The one-dimensional soft-Coulomb model of [Li–H]⁺

Three electrons on a continuous line repel by w(r) = 1/√(r² + 1), in atomic units. Fixed nuclei of charges 3 and 1 at x = −1 and 1 attract each with v(x) = −3/√((x + 1)² + 1) − 1/√((x − 1)² + 1). E is the lowest doublet. Nuclear repulsion is not included.

Bounds, including those on v and orbital energies, are rounded outwards (lower ones down, upper ones up). Gaps come from the printed numbers.

Cutting the line at ±10 with Neumann conditions can only lower E, and v ≥ −0.422 outside. With one, two or three electrons out there, their repulsion dropped and the rest bounded as below, the energy is at least −4.910 − 0.422 = −5.332, −2.835 − 2 × 0.422 = −3.679 or −3 × 0.422 = −1.266. So a lower bound for |x| < 10 holds on the whole line, up to −5.332.

At the nuclei, v(−1) = −3 − 1/√5 = −3.447 and v(1) = −3/√5 − 1 = −2.342. Inside the cuts, orbitals 1 to 6 have energies of at least −2.835, −1.970, −1.388, −0.973, −0.718, −0.552. Dropping w gives E ≥ −2 × 2.835 − 1.970 = −7.640.

A preliminary trial state gives E ≤ −5.83. Bazley's inequality w ≥ P[P(w + c)⁻¹P]⁻¹P − c holds for any projection P and shift c > 0. If P keeps the orbital products with energy under the cutoff −5.83 + 3c, all others stay at or above −5.83, and a finite matrix gives the bound. Projected singly, the pairs in the orbitals (1,1,2), even or odd under exchange, would trade means for harmonic means:
pair | number | ⟨w⟩ | 1/⟨1/(w + 0.2)⟩ − 0.2
(1,1) even | 1 | 0.781 | 0.738
(1,2) odd | 1.5 | 0.611 − 0.096 ≈ 0.515 | 0.480
(1,2) even | 0.5 | 0.611 + 0.096 ≈ 0.707 | 0.647
First order is about −7.640 + 0.781 + 1.5 × 0.515 + 0.5 × 0.707 ≈ −5.733. The cutoff −5.23 keeps 24 doublets and gives −5.850. The best trial state's main configurations in the first eight orbitals have these uncertified weights.
orbitals | energy | in that matrix's lowest state | in the best trial state
(1,1,2) | −2 × 2.835 − 1.970 = −7.640 | 0.8952 | 0.8890
(1,1,4) | −2 × 2.835 − 0.973 = −6.643 | 0.0463 | 0.0473
(1,1,3) | −2 × 2.835 − 1.388 = −7.058 | 0.0308 | 0.0317
(1,2,3) | −2.835 − 1.970 − 1.388 = −6.193 | 0.0245 | 0.0272
(1,1,6) | −2 × 2.835 − 0.552 = −6.222 | 0.0009 | 0.0011
(1,2,2) | −2.835 − 2 × 1.970 = −6.775 | 0.0007 | 0.0006
(1,2,5) | −2.835 − 1.970 − 0.718 = −5.523 | 0.0004 | 0.0004
all others | – | 0.0012 | 0.0027

Rayleigh–Ritz with walls at ±10 gives upper bounds, and gaps are relative to w's effect, 1.81.
c | cutoff | Neumann states | lower | upper | gap | time
0.2 | −5.23 | 24 | −5.850 | −5.829 | 1.2% | 50 ms
0.5 | −4.33 | 59 | −5.8380 | −5.8310 | 0.39% | 60 ms
1 | −2.83 | 216 | −5.8339 | −5.8320 | 0.10% | 0.10 s
2 | 0.17 | 1080 | −5.83271 | −5.83244 | 0.015% | 0.79 s
So −5.83271 ≤ E ≤ −5.83244. Removing electrons in turn (the least spin is lowest, by Lieb–Mattis) leaves [Li–H]²⁺ in [−4.90957, −4.90956], costing 0.92287 to 0.92315, then [Li–H]³⁺ in [−2.83445, −2.83444], costing 2.07511 to 2.07513.

Moving the two nuclei gives:
distance | nuclear repulsion | that plus E
1 | 3w(1) = 2.1213 | [−4.11513, −4.11428]
1.5 | 3w(1.5) = 1.6641 | [−4.36927, −4.36855]
2 | 3w(2) = 1.341641 | [−4.49107, −4.49079]
2.5 | 3w(2.5) = 1.1142 | [−4.5466, −4.5448]
3.5 | 3w(3.5) = 0.8242 | [−4.5791, −4.5775]
The total falls at each step outwards.